Certified correlations of the spin-½ Heisenberg bond-alternating chain with a field along z

Each cell n ∈ ℤ has spins aₙ and bₙ of length ½ (ħ = 1), and

H = Σₙ [aₙ·bₙ − bₙ·aₙ₊₁ − 0.25 (aᶻₙ + bᶻₙ)].

Bound the mean of O = aₙ·bₙ, averaged over n, in every ground state, and then other correlations.

Bounds, including those on probabilities, are rounded outwards (lower ones down, upper ones up). Widths and probabilities come from the printed bounds.

The spectrum of O runs from −0.75 to 0.25. A matrix-product state of bond dimension χ = 32 has energy at most U = −0.8245 per cell. A ground state of H is a trial state for H + tΣₙO, so if that operator's energy is at least L(t), then t⟨O⟩ ≥ L(t) − U.

For t = 0.5, that operator is the sum of the translates of

K = 0.2 a₁·b₁ + 1.3 a₂·b₂ − 0.55 b₁·a₂ − 0.45 b₂·a₃ − 0.05 aᶻ₁ − 0.2 aᶻ₂ − 0.05 bᶻ₁ − 0.2 bᶻ₂.

The lowest sectors of K begin at −1.182 for total Sᶻ = −½, −1.188 for ½ and −1.031 for 3/2. So ⟨O⟩ ≥ (−1.188 + 0.8245)/0.5 ≥ −0.727.

For t = −0.25, take

K = 0.18 a₁·b₁ + 0.57 a₂·b₂ − 0.62 b₁·a₂ − 0.38 b₂·a₃ − 0.08 aᶻ₁ − 0.19 aᶻ₂ + 0.02 aᶻ₃ − 0.06 bᶻ₁ − 0.19 bᶻ₂.

The lowest sectors of K begin at −0.668 for total Sᶻ = −½, −0.673 for ½ and −0.578 for 3/2. So ⟨O⟩ ≤ (−0.673 + 0.8245)/(−0.25) ≤ −0.606.

Averaged over translations, any state's density matrix on the consecutive sites a₁, b₁, a₂, b₂, a₃, b₃, a₄, b₄ (written a₁…b₄) has equal marginals on its first and last six spins. Minimizing the energy over all such matrices, at round values of t picked with hindsight from the optimization below, gives:

t | L(t) | ⟨O⟩
−0.5 | −0.505 | ≤ −0.639
−0.2 | −0.6906 | ≤ −0.669
−0.1 | −0.7578 | ≤ −0.667
0.1 | −0.8956 | ≥ −0.711
0.2 | −0.9657 | ≥ −0.706
0.5 | −1.180 | ≥ −0.711

With t optimized for each side, and shown rounded, the interval closes as follows. Each row rests on separate certificates, which are not printed. Widths are fractions of the operator's spectral range.

best cluster tried of each length, by L(0) | L(0) | best t (lower, upper) | ⟨O⟩ | width | time
a₁b₁a₂ | −0.870 | 2.54, −0.51 | −0.739 to −0.544 | 20% | 0.03 s
a₁…b₂ | −0.867 | 2.5, −0.598 | −0.739 to −0.583 | 16% | 0.05 s
a₁…a₃ | −0.8334 | 0.60, −0.338 | −0.719 to −0.636 | 8.3% | 0.07 s
b₁…a₄ | −0.8277 | 0.313, −0.208 | −0.710 to −0.660 | 5.0% | 0.1 s
a₁…a₄ | −0.8262 | 0.22, −0.166 | −0.706 to −0.670 | 3.6% | 0.2 s
a₁…b₄ | −0.8262 | 0.22, −0.166 | −0.706 to −0.670 | 3.6% | 0.9 s

Without any U, a₁…b₄ allows −0.75 to 0.25; with U = −0.531 (χ = 1), −0.75 to −0.132; with U = −0.781 (χ = 2), −0.747 to −0.560.

The same method bounds other means. The last two columns, from the density matrix that gives L(0) and from the trial state, are uncertified.

operator | spectral range | proved on a₁…b₄ | width | at L(0) | trial state
aₙ·bₙ | 1 | −0.706 to −0.670 | 3.6% | −0.689 | −0.692
bₙ·aₙ₊₁ | 1 | 0.118 to 0.155 | 3.7% | 0.137 | 0.133
aᶻₙ | 1 | −0.028 to 0.028 | 5.6% | 0.000 | 0.000
aᶻₙbᶻₙ | 0.5 | −0.237 to −0.220 | 3.4% | −0.230 | −0.231
aˣₙbˣₙ + aʸₙbʸₙ | 1 | −0.472 to −0.445 | 2.7% | −0.459 | −0.461
bᶻₙaᶻₙ₊₁ | 0.5 | 0.028 to 0.063 | 7.0% | 0.046 | 0.044
bˣₙaˣₙ₊₁ + bʸₙaʸₙ₊₁ | 1 | 0.071 to 0.112 | 4.1% | 0.091 | 0.089
aᶻₙaᶻₙ₊₁ | 0.5 | −0.071 to −0.038 | 6.6% | −0.054 | −0.052
aˣₙaˣₙ₊₁ + aʸₙaʸₙ₊₁ | 1 | −0.131 to −0.086 | 4.5% | −0.109 | −0.103

These averages over n have consequences. The spins aₙ and bₙ are entangled for at least some n, as −0.67 < −0.25, the limit for separable states, and form a singlet with mean probability 92.0 to 95.6%. The spins aₙ and bₙ are entangled for at least some n, as −0.445 < −0.25. The sign of ⟨aᶻₙ⟩ stays open.